# Aronszajn's intermediate Hamiltonians, which keep a few squares of a positive perturbation: 5 electrons in 4 orbitals of O=CH···H···F with H1 1.33 Å from C and 1.16 Å from F

The reacting complex O=CH···H···F, with H1 1.33 Å from C and 1.16 Å from F, in a straight line. Bond lengths in Å: C–O 1.19. We keep 5 electrons in 4 localized ROHF/6-31G orbitals of the doublet, and freeze the other 20. Filled in the mean field: 1 = σ(H1–F), 2 = π(C–O). Half filled: 3 = sp(C) − p(O) + p(F). Empty: 4 = σ*(C–H1–F). The exchange integrals (pq|pq) listed below are rounded up, to keep the repulsion positive.

H = Σ h_pq E_pq + ½ Σ (pq|rs) (E_pq E_rs − δ_qr E_ps), where E_pq = a†_p↑ a_q↑ + a†_p↓ a_q↓. It is defined by these rounded integrals, in units of 5 millihartree, with h_pq = h_qp and (pq|rs) = (qp|rs) = (rs|pq). Any others are zero.
h11 = −467, h22 = −427, h33 = −371, h44 = −292, h12 = −18, h13 = −1, h14 = 6, h23 = −7, h24 = 3, h34 = 8
(11|11) = 145, (11|22) = 52, (11|33) = 72, (11|44) = 118, (22|22) = 112, (22|33) = 91, (22|44) = 69, (33|33) = 87, (33|44) = 81, (44|44) = 126
(12|12) = 5, (13|13) = 20, (14|14) = 28, (23|23) = 30, (24|24) = 8, (34|34) = 16
(11|12) = 1, (11|13) = −28, (11|14) = 9, (11|23) = 15, (11|24) = −9, (11|34) = −24, (22|12) = −3, (22|13) = 16, (22|14) = −4, (22|23) = −17, (22|24) = 5, (22|34) = 16, (33|13) = 6, (33|14) = 1, (33|23) = −2, (33|24) = 3, (33|34) = 8, (44|12) = 8, (44|13) = −6, (44|14) = −12, (44|23) = 20, (44|24) = −3, (44|34) = −10
(12|13) = 3, (12|14) = −6, (12|23) = 9, (12|24) = 2, (12|34) = 1, (13|14) = −15, (13|23) = −4, (13|24) = 4, (13|34) = 13, (14|23) = −3, (14|24) = 2, (14|34) = −3, (23|24) = 6, (23|34) = −2, (24|34) = 8

Proved bounds are rounded outwards, and the gaps between them come from the printed numbers. Means, estimates and other approximate numbers below are rounded one at a time, so a list of them can miss its exact total in the last digit, and one that shows as zero may just be small.

Let E be the lowest energy of 5 electrons in a doublet. The plan is to write H = B + V, where B's spectrum is known and V is positive, and then to keep just enough of V. We use the whole space to decide what to keep. But the proof needs V's action on only a few states, so it also works when there are infinitely many, provided that B has only finitely many levels, and no continuum, below E. Write n1 = E_11, T12 = E_12 + E_21 and so on.

## A trial state

H is small enough to diagonalize numerically, so we use the ground state and its energy to choose a short trial state, allowing up to nine configurations and 30 determinants in all. For an upper bound, mix these configurations, where |22↑0⟩ means a†_1↑ a†_1↓ a†_2↑ a†_2↓ a†_3↑ acting on the vacuum, and so on:
φ1 = |22↑0⟩
φ2 = |02↑2⟩
φ3 = |↑2↑↓⟩ − 2|↑2↓↑⟩ + |↓2↑↑⟩
φ4 = |022↑⟩
φ5 = |↑↑2↓⟩ − |↑↓2↑⟩
φ6 = |↑220⟩
φ7 = |2↑02⟩
φ8 = |20↑2⟩
φ9 = |202↑⟩
The determinant |22↑0⟩ has the energy −2·467 − 2·427 − 371 + 145 + 112 + 4·52 + 2·72 + 2·91 − 2·5 − 20 − 30 = −1428. By the Slater–Condon rules, the lower triangle of ⟨φi|H + 1428|φj⟩ is
φ1: 0
φ2: 28, 415
φ3: −39, 39, 1188
φ4: 15, −32, −75, 319
φ5: −11, −2, 30, 13, 479
φ6: 0, 3, 99, −15, 20, 91
φ7: −8, −3, 9, 0, 13, 0, 399
φ8: 8, 5, 0, 0, −7, 0, 52, 496
φ9: −6, 0, 27, 5, 3, −2, 2, 27, 294
Take ψ = 200 φ1 − 15 φ2 + 7 φ3 − 10 φ4 + 4 φ5 − 9 φ6 + 4 φ7 − 4 φ8 + 4 φ9. Then ⟨ψ|H + 1428|ψ⟩ = −193676 and ⟨ψ|ψ⟩ = 40780, so E ≤ −1428 − 193676/40780 ≤ −1432.74.

## Choosing the solvable part

Taking V to be the whole repulsion would leave a lowest energy of about −2161, which is far too low. So put only the repulsion of the density's fluctuation into V. That is ½ Σ (pq|rs) δE_pq δE_rs, with each δE measured from its mean in φ1, and an exact Cholesky factorization shows that it is a sum of squares. What it leaves of H is
−1091.5 − 100 n1 − 85.5 n2 − 34.5 n3 + 74 n4 − 20 T12 − 11 T13 + 11 T14 − 9 T23 + T24 + 5.5 T34
Squaring a_p ± a_q and its adjoint bounds each ±T_pq by n_p + n_q, by 4 − n_p − n_q, and so by 2. Use the first if φ1 has fewer than two electrons in p and q, the second if it has more, and otherwise 2. Putting those squares into V too leaves
B = −1275.5 − 69 n1 − 56.5 n2 − 20 n3 + 68.5 n4

From here on, measure energies from −1428, so that the upper bound from ψ is −4.74. With the occupations written in a row, the lowest of B's 20 doublet levels are
−118.5 for 2210, −82 for 2120, −69.5 for 1220, −30 for 2201, 6.5 for 2111 (two states), 19 for 1211 (two states), 43 for 2021
Each square that we keep will have rank one, so adding it to B can lift only one level past a given energy. So a tight bound needs a square for each level of B below E. If no level lies between E and the energy of ψ, that is four squares.

## Keeping one square

Since V = H − B is positive, the Cauchy–Schwarz inequality gives V ≥ V|ψ⟩⟨ψ|V/⟨ψ|V|ψ⟩. More generally, for several states u,
V ≥ Σ V|u_j⟩ (S⁻¹)_jk ⟨u_k|V, with S_jk = ⟨u_j|V|u_k⟩,
because the difference is (1 − R)† V (1 − R), for R = Σ |u_j⟩ (S⁻¹)_jk ⟨u_k|V. Call B plus the right-hand side H′. It acts on each u just as H does, so it is best to start with a good trial state.
For the normalized ψ, V has a mean of about 110.3, and Vψ has a length of about 113.4, with 98% of its weight on 2210, leaving out any smaller parts.

The lowest levels of H′ are now about −82.01, −69.55 and −30.07. In its lowest state, the part of V that has been left out has a mean of about 137.99.

## The second square

Let w be the lowest state of H′, normalized, and V′ the part of V that is left out. Adding a state χ to the u raises the energy of w by ⟨χ|V′|w⟩²/⟨χ|V′|χ⟩, but the lowest level can't rise past the present second one. For each new square, we evaluate that formula for every configuration of up to six determinants that the u don't already span. The leading candidates are those in the top three, either by that formula or by their weight in w. Here are the leading candidates out of 20 configurations, with computed values.

|22↑0⟩: weight 0.000 in w, raises its energy by 0.17, new lowest level −81.95
|2↑20⟩: weight 1.000 in w, raises its energy by 137.99, new lowest level −69.73
|↑220⟩: weight 0.000 in w, raises its energy by 1.65, new lowest level −81.90
|0↑22⟩: weight 0.000 in w, raises its energy by 2.91, new lowest level −80.60

Take χ1 = |2↑20⟩. For the normalized χ1, V has a mean of about 138.0, and Vχ1 has a length of about 143.5, with 93% of its weight on 2120 and 3.8% on 0122, leaving out any smaller parts.

The lowest levels of H′ are now about −69.73, −30.09 and −5.54. In its lowest state, the part of V that has been left out has a mean of about 156.01.

## The third square

|22↑0⟩: weight 0.002 in w, raises its energy by 2.30, new lowest level −68.83
|2↑↓↑⟩ − |2↓↑↑⟩: weight 0.000 in w, raises its energy by 0.03, new lowest level −69.72
|↑220⟩: weight 0.982 in w, raises its energy by 156.00, new lowest level −30.53
|↑2↓↑⟩ − |↓2↑↑⟩: weight 0.000 in w, raises its energy by 5.80, new lowest level −67.95
2|↑2↑↓⟩ − |↑2↓↑⟩ − |↓2↑↑⟩: weight 0.000 in w, raises its energy by 2.57, new lowest level −68.94

Take χ2 = |↑220⟩. For the normalized χ2, V has a mean of about 160.5, and Vχ2 has a length of about 169.7, with 89% of its weight on 1220 and 5.7% on 1211, leaving out any smaller parts.

The lowest levels of H′ are now about −30.53, −5.55 and 4.94. In its lowest state, the part of V that has been left out has a mean of about 165.87.

## The fourth square

|22↑0⟩: weight 0.003 in w, raises its energy by 0.00, new lowest level −30.53
|220↑⟩: weight 0.978 in w, raises its energy by 165.74, new lowest level −5.74
|2↑↓↑⟩ − |2↓↑↑⟩: weight 0.000 in w, raises its energy by 3.17, new lowest level −30.11
|202↑⟩: weight 0.000 in w, raises its energy by 3.50, new lowest level −29.79
|↑2↓↑⟩ − |↓2↑↑⟩: weight 0.000 in w, raises its energy by 1.19, new lowest level −30.29

Take χ3 = |220↑⟩. For the normalized χ3, V has a mean of about 171.0, and Vχ3 has a length of about 179.5, with 91% of its weight on 2201, 2.8% on 2021 and 2.5% on 2111, leaving out any smaller parts.

The lowest levels of H′ are now about −5.74, 4.36 and 5.19. In its lowest state, the part of V that has been left out has a mean of about 9.75.

## The fifth square

|22↑0⟩: weight 0.934 in w, raises its energy by 0.06, new lowest level −5.73
|2↑↓↑⟩ − |2↓↑↑⟩: weight 0.018 in w, raises its energy by 4.70, new lowest level −5.53
2|2↑↑↓⟩ − |2↑↓↑⟩ − |2↓↑↑⟩: weight 0.012 in w, raises its energy by 2.21, new lowest level −5.61
2|↑2↑↓⟩ − |↑2↓↑⟩ − |↓2↑↑⟩: weight 0.020 in w, raises its energy by 1.74, new lowest level −5.57

Take χ4 = |2↑↓↑⟩ − |2↓↑↑⟩. For the normalized χ4, V has a mean of about 232.5, and Vχ4 has a length of about 242.2, with 92% of its weight on 2111 and 3.9% on 2021, leaving out any smaller parts.

The lowest levels of H′ are now about −5.53, 5.16 and 6.96. In its lowest state, the part of V that has been left out has a mean of about 5.11.

## The sixth square

|22↑0⟩: weight 0.953 in w, raises its energy by 0.11, new lowest level −5.51
2|2↑↑↓⟩ − |2↑↓↑⟩ − |2↓↑↑⟩: weight 0.011 in w, raises its energy by 1.91, new lowest level −5.42
|↑2↓↑⟩ − |↓2↑↑⟩: weight 0.000 in w, raises its energy by 0.79, new lowest level −5.46
2|↑2↑↓⟩ − |↑2↓↑⟩ − |↓2↑↑⟩: weight 0.021 in w, raises its energy by 1.85, new lowest level −5.34

Take χ5 = 2|↑2↑↓⟩ − |↑2↓↑⟩ − |↓2↑↑⟩. For the normalized χ5, V has a mean of about 191.0, and Vχ5 has a length of about 198.0, with 93% of its weight on 1211 and 3.0% on 0212, leaving out any smaller parts.

The lowest levels of H′ are now about −5.34, 6.59 and 8.03. In its lowest state, the part of V that has been left out has a mean of about 4.44.

## The seventh square

|22↑0⟩: weight 0.970 in w, raises its energy by 0.45, new lowest level −5.28
2|2↑↑↓⟩ − |2↑↓↑⟩ − |2↓↑↑⟩: weight 0.015 in w, raises its energy by 3.06, new lowest level −5.17
|↑2↓↑⟩ − |↓2↑↑⟩: weight 0.000 in w, raises its energy by 0.93, new lowest level −5.26
|02↑2⟩: weight 0.005 in w, raises its energy by 0.01, new lowest level −5.34

Take χ6 = 2|2↑↑↓⟩ − |2↑↓↑⟩ − |2↓↑↑⟩. For the normalized χ6, V has a mean of about 196.5, and Vχ6 has a length of about 203.0, with 94% of its weight on 2111 and 2.3% on 2102, leaving out any smaller parts.

The lowest levels of H′ are now about −5.17, 8.01 and 37.62. In its lowest state, the part of V that has been left out has a mean of about 1.35.
The lowest level is now within about 12% of the upper bound, which is our rule for stopping.

## Proving the bound

Completing squares in two different orders shows that the number of levels of H′ below L is the number of levels of B below L, less the number of negative eigenvalues of the Weinstein–Aronszajn matrix
W_jk = S_jk + ⟨u_j|V (B − L)⁻¹ V|u_k⟩.
Take L = −5.17, which has four levels of B below it. With the states as written, and not normalized, the lower triangle of W is about
ψ: 13407
χ1: 498.0, −97.81
χ2: 382.1, −53.72, −169.2
χ3: −2789, 12.72, 131.9, −901.8
χ4: −9499, 243.2, 87.86, 584.2, 9811
χ5: −8278, −105.3, 345.7, −1.343, 121.8, 10369
χ6: 10934, −74.96, 144.3, −292.4, −842.1, 2296, 21204
Gaussian elimination in exact arithmetic, on the unrounded matrix, gives pivots of about 13407, −116, −140, −1219, 6641, 5633 and −418, of which four are negative. So H′ has no level below L, and E ≥ −1428 − 5.17 = −1433.17.

## Result

So −1433.17 ≤ E ≤ −1432.74 is proved for this Hamiltonian. The window is 0.43 wide (about 2.1 millihartree), against the 4.74 by which the upper bound lies below the mean-field determinant. Diagonalizing in floating point gives E ≈ −1432.95, which isn't part of the proof.

# The same method for 5 electrons in 4 orbitals of O=CH···H···F with H1 1.80 Å from C and 0.97 Å from F

The reacting complex O=CH···H···F, with H1 1.80 Å from C and 0.97 Å from F, in a straight line. Bond lengths in Å: C–O 1.19. We keep 5 electrons in 4 localized ROHF/6-31G orbitals of the doublet, and freeze the other 20. Filled in the mean field: 1 = σ(H1–F), 2 = π(C–O). Half filled: 3 = π*(C–O). Empty: 4 = σ*(H1–F). The exchange integrals (pq|pq) listed below are rounded up, to keep the repulsion positive.

H = Σ h_pq E_pq + ½ Σ (pq|rs) (E_pq E_rs − δ_qr E_ps), where E_pq = a†_p↑ a_q↑ + a†_p↓ a_q↓. It is defined by these rounded integrals, in millihartree, with h_pq = h_qp and (pq|rs) = (qp|rs) = (rs|pq). Any others are zero.
h11 = −2619, h22 = −2046, h33 = −1751, h44 = −1463, h12 = −31, h13 = 12, h14 = 27, h23 = −15, h24 = −12, h34 = −46
(11|11) = 896, (11|22) = 204, (11|33) = 264, (11|44) = 702, (22|22) = 587, (22|33) = 475, (22|44) = 252, (33|33) = 476, (33|44) = 317, (44|44) = 653
(12|12) = 3, (13|13) = 19, (14|14) = 180, (23|23) = 150, (24|24) = 14, (34|34) = 40
(11|12) = −3, (11|13) = −79, (11|14) = −115, (11|23) = 51, (11|24) = 31, (11|34) = 96, (22|12) = −8, (22|13) = 28, (22|14) = 25, (22|23) = −99, (22|24) = −13, (22|34) = −63, (33|12) = 3, (33|13) = 24, (33|14) = 29, (33|23) = 16, (33|24) = −26, (33|34) = −58, (44|12) = 8, (44|13) = −34, (44|23) = 69, (44|24) = 20, (44|34) = 64
(12|13) = 4, (12|14) = 14, (12|23) = 14, (12|24) = −1, (13|14) = 45, (13|23) = −1, (13|24) = −4, (13|34) = −15, (14|23) = 13, (14|24) = −1, (14|34) = −18, (23|24) = −25, (23|34) = −5, (24|34) = 18

Let E be the lowest energy of 5 electrons in a doublet.

## A trial state

H is small enough to diagonalize numerically, so we use the ground state and its energy to choose a short trial state, allowing up to nine configurations and 30 determinants in all. For an upper bound, mix these configurations, where |22↑0⟩ means a†_1↑ a†_1↓ a†_2↑ a†_2↓ a†_3↑ acting on the vacuum, and so on:
φ1 = |22↑0⟩
φ2 = |02↑2⟩
φ3 = |022↑⟩
φ4 = |↑2↑↓⟩ − |↑2↓↑⟩
φ5 = |202↑⟩
φ6 = 2|↑↑2↓⟩ − |↑↓2↑⟩ − |↓↑2↑⟩
φ7 = |↑202⟩
φ8 = |2↑02⟩
The determinant |22↑0⟩ has the energy −2·2619 − 2·2046 − 1751 + 896 + 587 + 4·204 + 2·264 + 2·475 − 2·3 − 19 − 150 = −7479. By the Slater–Condon rules, the lower triangle of ⟨φi|H + 7479|φj⟩ is
φ1: 0
φ2: 180, 2324
φ3: −45, 141, 2169
φ4: 23, −137, −80, 2119
φ5: 25, 0, 3, 14, 1484
φ6: 51, 39, −3, 42, 3, 8880
φ7: 18, 4, 15, −19, 0, 15, 1691
φ8: −18, −4, 0, −4, 5, −45, 25, 2161
Take ψ = 200 φ1 − 16 φ2 + 5 φ3 − 3 φ4 − 3 φ5 − φ6 − 2 φ7 + 2 φ8. Then ⟨ψ|H + 7479|ψ⟩ = −674506 and ⟨ψ|ψ⟩ = 40322, so E ≤ −7479 − 674506/40322 ≤ −7495.7.

## Choosing the solvable part

Taking V to be the whole repulsion would leave a lowest energy of about −11091, which is far too low. So put only the repulsion of the density's fluctuation into V. That is ½ Σ (pq|rs) δE_pq δE_rs, with each δE measured from its mean in φ1, and an exact Cholesky factorization shows that it is a sum of squares. What it leaves of H is
−5498 − 704 n1 − 366 n2 − 139.5 n3 + 318.5 n4 − 43.5 T12 − 36.5 T13 − 58.5 T14 − 64.5 T23 − 10 T24 − 51 T34
Squaring a_p ± a_q and its adjoint bounds each ±T_pq by n_p + n_q, by 4 − n_p − n_q, and so by 2. Use the first if φ1 has fewer than two electrons in p and q, the second if it has more, and otherwise 2. Putting those squares into V too leaves
B = −6213 − 624 n1 − 258 n2 − 89.5 n3 + 267.5 n4

From here on, measure energies from −7479, so that the upper bound from ψ is −16.7. With the occupations written in a row, the lowest of B's 20 doublet levels are
−587.5 for 2210, −419 for 2120, −230.5 for 2201, −62 for 2111 (two states), −53 for 1220, 106.5 for 2021, 295 for 2102, 304 for 1211 (two states)
Each square that we keep will have rank one, so adding it to B can lift only one level past a given energy. So a tight bound needs a square for each level of B below E. If no level lies between E and the energy of ψ, that is six squares.

## Keeping one square

For the normalized ψ, V has a mean of about 558, and Vψ has a length of about 577, with 97% of its weight on 2210 and 2.7% on 0212, leaving out any smaller parts.

The lowest levels of H′ are now about −419.0, −230.5 and −64.0. In its lowest state, the part of V that has been left out has a mean of about 707.0.

## The second square

Here are the leading candidates out of 20 configurations, with computed values.

|22↑0⟩: weight 0.000 in w, raises its energy by 0.0, new lowest level −419.0
|220↑⟩: weight 0.000 in w, raises its energy by 0.0, new lowest level −419.0
|2↑20⟩: weight 1.000 in w, raises its energy by 707.0, new lowest level −230.5
|↑220⟩: weight 0.000 in w, raises its energy by 1.4, new lowest level −418.6
|0↑22⟩: weight 0.000 in w, raises its energy by 26.0, new lowest level −404.1

Take χ1 = |2↑20⟩. For the normalized χ1, V has a mean of about 707, and Vχ1 has a length of about 733, with 93% of its weight on 2120 and 6.0% on 0122, leaving out any smaller parts.

The lowest levels of H′ are now about −230.5, −65.0 and −63.1. In its lowest state, the part of V that has been left out has a mean of about 923.3.

## The third square

|22↑0⟩: weight 0.000 in w, raises its energy by 0.0, new lowest level −230.5
|220↑⟩: weight 1.000 in w, raises its energy by 923.3, new lowest level −65.7
|202↑⟩: weight 0.000 in w, raises its energy by 16.3, new lowest level −227.5
|↑220⟩: weight 0.000 in w, raises its energy by 0.3, new lowest level −230.5
|↑2↓↑⟩ − |↓2↑↑⟩: weight 0.000 in w, raises its energy by 6.9, new lowest level −227.8

Take χ2 = |220↑⟩. For the normalized χ2, V has a mean of about 924, and Vχ2 has a length of about 945, with 96% of its weight on 2201 and 2.5% on 2021, leaving out any smaller parts.

The lowest levels of H′ are now about −65.7, −63.3 and −55.6. In its lowest state, the part of V that has been left out has a mean of about 1158.7.

## The fourth square

|22↑0⟩: weight 0.043 in w, raises its energy by 4.7, new lowest level −64.0
|2↑↓↑⟩ − |2↓↑↑⟩: weight 0.896 in w, raises its energy by 1115.7, new lowest level −63.3
|202↑⟩: weight 0.000 in w, raises its energy by 36.6, new lowest level −63.3
|↑220⟩: weight 0.046 in w, raises its energy by 42.3, new lowest level −65.2

Take χ3 = |2↑↓↑⟩ − |2↓↑↑⟩. For the normalized χ3, V has a mean of about 1244, and Vχ3 has a length of about 1271, with 96% of its weight on 2111 and 3.1% on 2021, leaving out any smaller parts.

The lowest levels of H′ are now about −63.3, −56.2 and −16.0. In its lowest state, the part of V that has been left out has a mean of about 983.9.

## The fifth square

|22↑0⟩: weight 0.002 in w, raises its energy by 0.2, new lowest level −63.3
2|2↑↑↓⟩ − |2↑↓↑⟩ − |2↓↑↑⟩: weight 0.975 in w, raises its energy by 970.6, new lowest level −56.3
|2↑02⟩: weight 0.000 in w, raises its energy by 11.6, new lowest level −61.5
|↑220⟩: weight 0.015 in w, raises its energy by 14.0, new lowest level −63.2

Take χ4 = 2|2↑↑↓⟩ − |2↑↓↑⟩ − |2↓↑↑⟩. For the normalized χ4, V has a mean of about 998, and Vχ4 has a length of about 1015, with 97% of its weight on 2111 and 2.4% on 2102, leaving out any smaller parts.

The lowest levels of H′ are now about −56.3, −16.3 and 89.9. In its lowest state, the part of V that has been left out has a mean of about 852.5.

## The sixth square

|22↑0⟩: weight 0.035 in w, raises its energy by 5.5, new lowest level −53.9
|↑220⟩: weight 0.953 in w, raises its energy by 852.2, new lowest level −17.7
|↑2↓↑⟩ − |↓2↑↑⟩: weight 0.000 in w, raises its energy by 27.3, new lowest level −47.6
2|↑2↑↓⟩ − |↑2↓↑⟩ − |↓2↑↑⟩: weight 0.000 in w, raises its energy by 18.4, new lowest level −51.2
|02↑2⟩: weight 0.000 in w, raises its energy by 0.2, new lowest level −56.2

Take χ5 = |↑220⟩. For the normalized χ5, V has a mean of about 896, and Vχ5 has a length of about 934, with 92% of its weight on 1220, 4.3% on 1211 and 2.6% on 0221, leaving out any smaller parts.

The lowest levels of H′ are now about −17.7, 89.9 and 220.1. In its lowest state, the part of V that has been left out has a mean of about 4.5.
The lowest level is now within about 12% of the upper bound, which is our rule for stopping.

## Proving the bound

Take L = −17.8, which has six levels of B below it. With the states as written, and not normalized, the lower triangle of W is about
ψ: −158974
χ1: −2012, −565
χ2: 2985, −43.3, −2981
χ3: 74151, 820, −2403, −66734
χ4: −37328, 1422, 1494, 3952, −128760
χ5: −37970, −926, −464, 232, 548, −21759
Gaussian elimination in exact arithmetic, on the unrounded matrix, gives pivots of about −158974, −539, −2913, −31783, −107046 and −638, of which six are negative. So H′ has no level below L, and E ≥ −7479 − 17.8 = −7496.8.

## Result

So −7496.8 ≤ E ≤ −7495.7 is proved for this Hamiltonian. The window is 1.1 millihartree wide, against the 16.7 by which the upper bound lies below the mean-field determinant. Diagonalizing in floating point gives E ≈ −7496.0, which isn't part of the proof.

# The same method for 5 electrons in 4 orbitals of O=CH···H···F with H1 2.39 Å from C and 0.94 Å from F

The reacting complex O=CH···H···F, with H1 2.39 Å from C and 0.94 Å from F, in a straight line. Bond lengths in Å: C–O 1.19. We keep 5 electrons in 4 localized ROHF/6-31G orbitals of the doublet, and freeze the other 20. Filled in the mean field: 1 = σ(H1–F), 2 = π(C–O). Half filled: 3 = π*(C–O). Empty: 4 = σ*(H1–F). The exchange integrals (pq|pq) listed below are rounded up, to keep the repulsion positive.

H = Σ h_pq E_pq + ½ Σ (pq|rs) (E_pq E_rs − δ_qr E_ps), where E_pq = a†_p↑ a_q↑ + a†_p↓ a_q↓. It is defined by these rounded integrals, in units of 10 millihartree, with h_pq = h_qp and (pq|rs) = (qp|rs) = (rs|pq). Any others are zero.
h11 = −255, h22 = −197, h33 = −163, h44 = −138, h12 = −1, h13 = 1, h14 = 6, h23 = 1, h34 = −2
(11|11) = 92, (11|22) = 16, (11|33) = 20, (11|44) = 72, (22|22) = 61, (22|33) = 47, (22|44) = 19, (33|33) = 49, (33|44) = 24, (44|44) = 66
(13|13) = 1, (14|14) = 19, (23|23) = 14, (24|24) = 1, (34|34) = 2
(11|13) = −4, (11|14) = −13, (11|23) = 3, (11|24) = 1, (11|34) = 5, (22|13) = 1, (22|14) = 2, (22|23) = −11, (22|34) = −4, (33|13) = 1, (33|14) = 3, (33|23) = 3, (33|24) = −2, (33|34) = −4, (44|13) = −2, (44|14) = −2, (44|23) = 4, (44|24) = 1, (44|34) = 4
(13|14) = 2, (14|23) = 1, (14|34) = −1, (23|24) = −2, (23|34) = −1, (24|34) = 1

Let E be the lowest energy of 5 electrons in a doublet.

## A trial state

H is small enough to diagonalize numerically, so we use the ground state and its energy to choose a short trial state, allowing up to nine configurations and 30 determinants in all. For an upper bound, mix these configurations, where |22↑0⟩ means a†_1↑ a†_1↓ a†_2↑ a†_2↓ a†_3↑ acting on the vacuum, and so on:
φ1 = |22↑0⟩
φ2 = |02↑2⟩
φ3 = |2↑20⟩
φ4 = |022↑⟩
φ5 = |202↑⟩
φ6 = |2↑↓↑⟩ − |2↓↑↑⟩
φ7 = |↑2↑↓⟩ − |↓2↑↑⟩
The determinant |22↑0⟩ has the energy −2·255 − 2·197 − 163 + 92 + 61 + 4·16 + 2·20 + 2·47 − 1 − 14 = −731. By the Slater–Condon rules, the lower triangle of ⟨φi|H + 731|φj⟩ is
φ1: 0
φ2: 19, 225
φ3: 1, 0, 29
φ4: −2, 8, 0, 226
φ5: 2, 0, −1, 0, 147
φ6: −2, 0, −2, 0, 27, 227
φ7: 0, −22, 2, 1, 0, 1, 249
Take ψ = 200 φ1 − 17 φ2 − 6 φ3 + 2 φ4 − 3 φ5 + 2 φ6 − φ7. Then ⟨ψ|H + 731|ψ⟩ = −69335 and ⟨ψ|ψ⟩ = 40348, so E ≤ −731 − 69335/40348 ≤ −732.71.

## Choosing the solvable part

Taking V to be the whole repulsion would leave a lowest energy of about −1068, which is far too low. So put only the repulsion of the density's fluctuation into V. That is ½ Σ (pq|rs) δE_pq δE_rs, with each δE measured from its mean in φ1, and an exact Cholesky factorization shows that it is a sum of squares. What it leaves of H is
−528.5 − 75 n1 − 34 n2 − 13 n3 + 24 n4 − T12 − 2 T13 − 5.5 T14 − 8.5 T23 − 4 T34
Squaring a_p ± a_q and its adjoint bounds each ±T_pq by n_p + n_q, by 4 − n_p − n_q, and so by 2. Use the first if φ1 has fewer than two electrons in p and q, the second if it has more, and otherwise 2. Putting those squares into V too leaves
B = −585.5 − 72 n1 − 24.5 n2 − 6.5 n3 + 20 n4

From here on, measure energies from −731, so that the upper bound from ψ is −1.71. With the occupations written in a row, the lowest of B's 20 doublet levels are
−54 for 2210, −36 for 2120, −27.5 for 2201, −9.5 for 2111 (two states), 8.5 for 2021, 11.5 for 1220, 17 for 2102
Each square that we keep will have rank one, so adding it to B can lift only one level past a given energy. So a tight bound needs a square for each level of B below E. If no level lies between E and the energy of ψ, that is five squares.

## Keeping one square

For the normalized ψ, V has a mean of about 50.9, and Vψ has a length of about 53.3, with 95% of its weight on 2210 and 4.3% on 0212, leaving out any smaller parts.

The lowest levels of H′ are now about −36.01, −27.50 and −9.50. In its lowest state, the part of V that has been left out has a mean of about 65.04.

## The second square

Here are the leading candidates out of 20 configurations, with computed values.

|22↑0⟩: weight 0.001 in w, raises its energy by 5.25, new lowest level −32.94
|2↑20⟩: weight 0.999 in w, raises its energy by 65.04, new lowest level −27.50
|02↑2⟩: weight 0.000 in w, raises its energy by 0.00, new lowest level −36.01
|0↑22⟩: weight 0.000 in w, raises its energy by 3.34, new lowest level −33.95

Take χ1 = |2↑20⟩. For the normalized χ1, V has a mean of about 65.0, and Vχ1 has a length of about 67.9, with 92% of its weight on 2120 and 7.8% on 0122, leaving out any smaller parts.

The lowest levels of H′ are now about −27.50, −9.59 and −9.50. In its lowest state, the part of V that has been left out has a mean of about 95.45.

## The third square

|22↑0⟩: weight 0.000 in w, raises its energy by 0.00, new lowest level −27.50
|220↑⟩: weight 1.000 in w, raises its energy by 95.45, new lowest level −9.59
2|2↑↑↓⟩ − |2↑↓↑⟩ − |2↓↑↑⟩: weight 0.000 in w, raises its energy by 0.02, new lowest level −27.50
|202↑⟩: weight 0.000 in w, raises its energy by 1.42, new lowest level −27.22
|↑202⟩: weight 0.000 in w, raises its energy by 0.25, new lowest level −27.38

Take χ2 = |220↑⟩. For the normalized χ2, V has a mean of about 95.5, and Vχ2 has a length of about 96.8, with 97% of its weight on 2201 and 2.1% on 2021, leaving out any smaller parts.

The lowest levels of H′ are now about −9.59, −9.50 and −1.87. In its lowest state, the part of V that has been left out has a mean of about 102.79.

## The fourth square

|22↑0⟩: weight 0.000 in w, raises its energy by 0.69, new lowest level −9.57
|2↑↓↑⟩ − |2↓↑↑⟩: weight 0.252 in w, raises its energy by 30.19, new lowest level −9.57
2|2↑↑↓⟩ − |2↑↓↑⟩ − |2↓↑↑⟩: weight 0.742 in w, raises its energy by 71.80, new lowest level −9.52
|202↑⟩: weight 0.000 in w, raises its energy by 0.84, new lowest level −9.57

Take χ3 = 2|2↑↑↓⟩ − |2↑↓↑⟩ − |2↓↑↑⟩. For the normalized χ3, V has a mean of about 98.0, and Vχ3 has a length of about 98.7, with 99% of its weight on 2111, leaving out any smaller parts.

The lowest levels of H′ are now about −9.52, −1.88 and 7.26. In its lowest state, the part of V that has been left out has a mean of about 122.76.

## The fifth square

|22↑0⟩: weight 0.000 in w, raises its energy by 3.00, new lowest level −7.95
|2↑↓↑⟩ − |2↓↑↑⟩: weight 0.998 in w, raises its energy by 122.76, new lowest level −1.88
|202↑⟩: weight 0.000 in w, raises its energy by 2.68, new lowest level −9.22
|0↑22⟩: weight 0.000 in w, raises its energy by 0.03, new lowest level −9.51

Take χ4 = |2↑↓↑⟩ − |2↓↑↑⟩. For the normalized χ4, V has a mean of about 123.0, and Vχ4 has a length of about 124.6, with 97% of its weight on 2111 and 2.3% on 2021, leaving out any smaller parts.

The lowest levels of H′ are now about −1.88, 6.82 and 11.45. In its lowest state, the part of V that has been left out has a mean of about 1.02.
The lowest level is now within about 12% of the upper bound, which is our rule for stopping.

## Proving the bound

Take L = −1.88, which has five levels of B below it. With the states as written, and not normalized, the lower triangle of W is about
ψ: −371
χ1: −69.0, −57.0
χ2: 126, −6.89, −241
χ3: −553, 84.2, 46.7, −6942
χ4: 221, 31.0, 55.4, 86.4, −3653
Gaussian elimination in exact arithmetic, on the unrounded matrix, gives pivots of about −371, −44, −177, −4911 and −3363, of which five are negative. So H′ has no level below L, and E ≥ −731 − 1.88 = −732.88.

## Result

So −732.88 ≤ E ≤ −732.71 is proved for this Hamiltonian. The window is 0.17 wide (about 1.7 millihartree), against the 1.71 by which the upper bound lies below the mean-field determinant. Diagonalizing in floating point gives E ≈ −732.75, which isn't part of the proof.